A bulk donor with Rashba coupling, in a Zeeman field

In effective atomic units, H = ½p² + 0.2(σ_xp_y − σ_yp_x) − ½σ_z − 1/r, with Pauli matrices σ. Enclose E, the lowest level with J_z = L_z + σ_z/2 = 1/2 and even parity in z, in the 3D continuum.

Bounds are rounded outwards (lower ones down, upper ones up), and each ε up to which W ≥ 0 is proved is rounded down. Gaps and percentages come from the printed numbers.

Without the attraction, H₀ has the lowest band ½p² − √((0.2p_y)² + (0.2p_x)² + 0.5²). At its minimum the spin lies along the field, and the energy is E₀ = −0.5.

Absorbing the coupling into a matrix gauge field costs at most (0.04 + 0.04)/2, so the diamagnetic inequality gives E ≥ −0.5 − 0.04 − 0.5 = −1.04. Giving 0.46p² to the attraction puts its lowest level in this sector, n = 1, at −0.5/0.92. Then the band of H₀ − 0.46p² starts at −0.5. Together, E ≥ −1.0435. From above, the trial function e^(−λr) with nℓ, m, spin = 1s, 0, ↑ has ⟨H⟩ = 0.5λ² − λ − 0.5, and λ = 1 gives E ≤ −1.

To prove E ≥ ε, show that H − ε has no negative eigenvalue. For a share t of the kinetic energy, write H − ε = [t(p² + λ²)/2 − 1/r] + W. The bracket is diagonal in the Sturmians, which are Coulomb functions with the common exponent λ and ⟨1/r⟩ = 1. Its entries are tλn − 1, with n = radial nodes + ℓ + 1, so only the first few are negative. If W ≥ 0, then W ≥ WP(PWP)⁻¹PW for any projector P (Aronszajn), and with P on a few Sturmians that leaves a finite matrix. For one function φ, with w = ⟨s, Wφ⟩ on each Sturmian s, the determinant changes sign, so that one negative eigenvalue is lifted, if ⟨φ, Wφ⟩ + Σw²/(tλn − 1) < 0. Sturmians left out of a table have w = 0.

Take t = 0.87, λ = 1.1 and ε = −1.027. Then the band of H₀ − 0.435p² starts at −0.5. That is at least ε + tλ²/2 = −0.50065, so W ≥ 0. For the single Sturmian φ with nℓ, m, spin = 1s, 0, ↑,
  Wφ = [0.143/r + 0.422 + 0.2(σ_xp_y − σ_yp_x) − ½σ_z]φ.
The table has each operator's element between s and φ at λ = 1. By scaling, w is their sum with the weights 0.422/1.1 ≈ 0.38364, 0.2 and −0.5/1.1 ≈ −0.45455, plus 0.143 for s = φ.
s (nℓ, m, spin) | overlap | σ_xp_y − σ_yp_x | σ_z | w | tλn − 1 | w²/(tλn − 1)
1s, 0, ↑ | 1 | 0 | 1 | 0.07209 | −0.043 | −0.1209
2s, 0, ↑ | −√2/2 | 0 | −√2/2 | 0.05014 | 0.914 | 0.002751
2p, 1, ↓ | 0 | −1 | 0 | −0.2000 | 0.914 | 0.04376
The last column and ⟨φ, Wφ⟩ = 0.07209 add up to −0.0023 < 0. That lifts the bracket's only negative entry, so E ≥ −1.027.

A mixture φ = Σ c·s does better, at t = 0.71, λ = 1.2 and ε = −1.016. Then the band of H₀ − 0.355p² starts at −0.5. That covers ε + tλ²/2 = −0.5048. With ⟨X⟩ for ⟨s, Xφ⟩ at λ = 1.2,
  w = ⟨s, Wφ⟩ = 0.348·n·c + 0.296⟨1⟩ + 0.2⟨σ_xp_y − σ_yp_x⟩ − 0.5⟨σ_z⟩.
s (nℓ, m, spin) | c | ⟨1⟩ | ⟨σ_xp_y − σ_yp_x⟩ | ⟨σ_z⟩ | w | tλn − 1 | w²/(tλn − 1)
1s, 0, ↑ | 15 | 13.679 | −1.0000 | 13.679 | 2.2295 | −0.148 | −33.586
2s, 0, ↑ | −2 | −12.172 | 0 | −12.172 | 1.0911 | 0.704 | 1.6911
2p, 1, ↓ | 1 | 1.66667 | −15.0000 | −1.66667 | −0.97733 | 0.704 | 1.3568
3s, 0, ↑ | 0 | 2.04124 | 0.577350 | 2.04124 | −0.30094 | 1.556 | 0.0582
3p, 1, ↓ | 0 | −0.833333 | 2.82843 | 0.833333 | −0.097647 | 1.556 | 0.00613
3d, 0, ↑ | 0 | 0 | −0.81650 | 0 | −0.16330 | 1.556 | 0.0171
Here Σ cw = 30.28 and the last column sums to −30.46. Their total is negative, so E ≥ −1.016.

Now P takes all Sturmians with n ≤ N. The upper bound is Rayleigh–Ritz's in the same shells, with its own λ, and both are checked in interval arithmetic.
N | functions | λ | t | lower | upper | gap/binding | seconds, given λ
1 | 1 | 1.1 | 0.87 | −1.027 | −1.000 | 0.052 | 0.009
2 | 3 | 1.2 | 0.71 | −1.01471 | −1.01429 | 8.2e-4 | 0.009
3 | 6 | 1.2 | 0.71 | −1.0145624 | −1.014543 | 3.8e-5 | 0.009
5 | 15 | 1.2 | 0.71 | −1.014554118 | −1.014554104 | 2.7e-8 | 0.009
The binding energy obeys 0.514554104 ≤ E₀ − E ≤ 0.514554118, and relative gaps use its lower end. The earlier lower bounds fall short of the best upper one by 4.9% (diamagnetic inequality), 5.6% (shared kinetic energy), 2.4% (one-function projection) and 0.28% (mixture).

Perturbation theory from −1/2 adds −0.5 at first order, and −0.04 (ℓ = 1) at second order. Its total, −1.0400, is below the best lower bound by 4.9% of the binding energy.

At N = 3 and λ = 1.2, a small t leaves more Sturmians with tλn < 1, and a large t makes W ≥ 0 fail sooner:
t | 1/(tλ) | W ≥ 0 is proved up to ε = | lower
0.07 | 11.9 | −0.5504 | none found
0.2 | 4.17 | −0.6440 | none found
0.4 | 2.08 | −0.7880 | −1.014599
0.71 | 1.17 | −1.0112 | −1.0145624
0.85 | 0.980 | −1.1120 | −1.1121

The best Ritz function's moments (uncertified), with the first trial's in brackets, are ⟨1/r⟩ ≈ 1.02 (1.00), ⟨r⟩ ≈ 1.47 (1.50), ⟨σ_xp_y − σ_yp_x⟩ ≈ −0.147 (0) and ⟨σ_z⟩ ≈ 0.982 (1.00). The weights of ℓ = 0, 1 and 2 are 0.99116, 0.00875 and 8.8e-5.

Other levels, bounded the same way:
sector | level | lower | upper | level − E ≥ | ≤
J_z = −1/2, even in z | 1 | −0.63757 | −0.63756 | 0.37698 | 0.37700
J_z = 3/2, even in z | 1 | −0.63234 | −0.63233 | 0.38221 | 0.38223
J_z = −3/2, even in z | 1 | −0.55993 | −0.55992 | 0.45462 | 0.45464

The sector's lowest level of H + gσ_z is concave in g, and its slope is the mean ⟨σ_z⟩. So the chords between lower bounds at ±g and E ≤ −1.014554104 enclose that mean.
g | lower at g | lower at −g | mean ≥ | ≤
0.1 | −0.916555509 | −1.112997592 | 0.9799 | 0.9845
0.01 | −1.004731397 | −1.024381215 | 0.98227 | 0.98272
0.002 | −1.012589218 | −1.016519192 | 0.98244 | 0.98255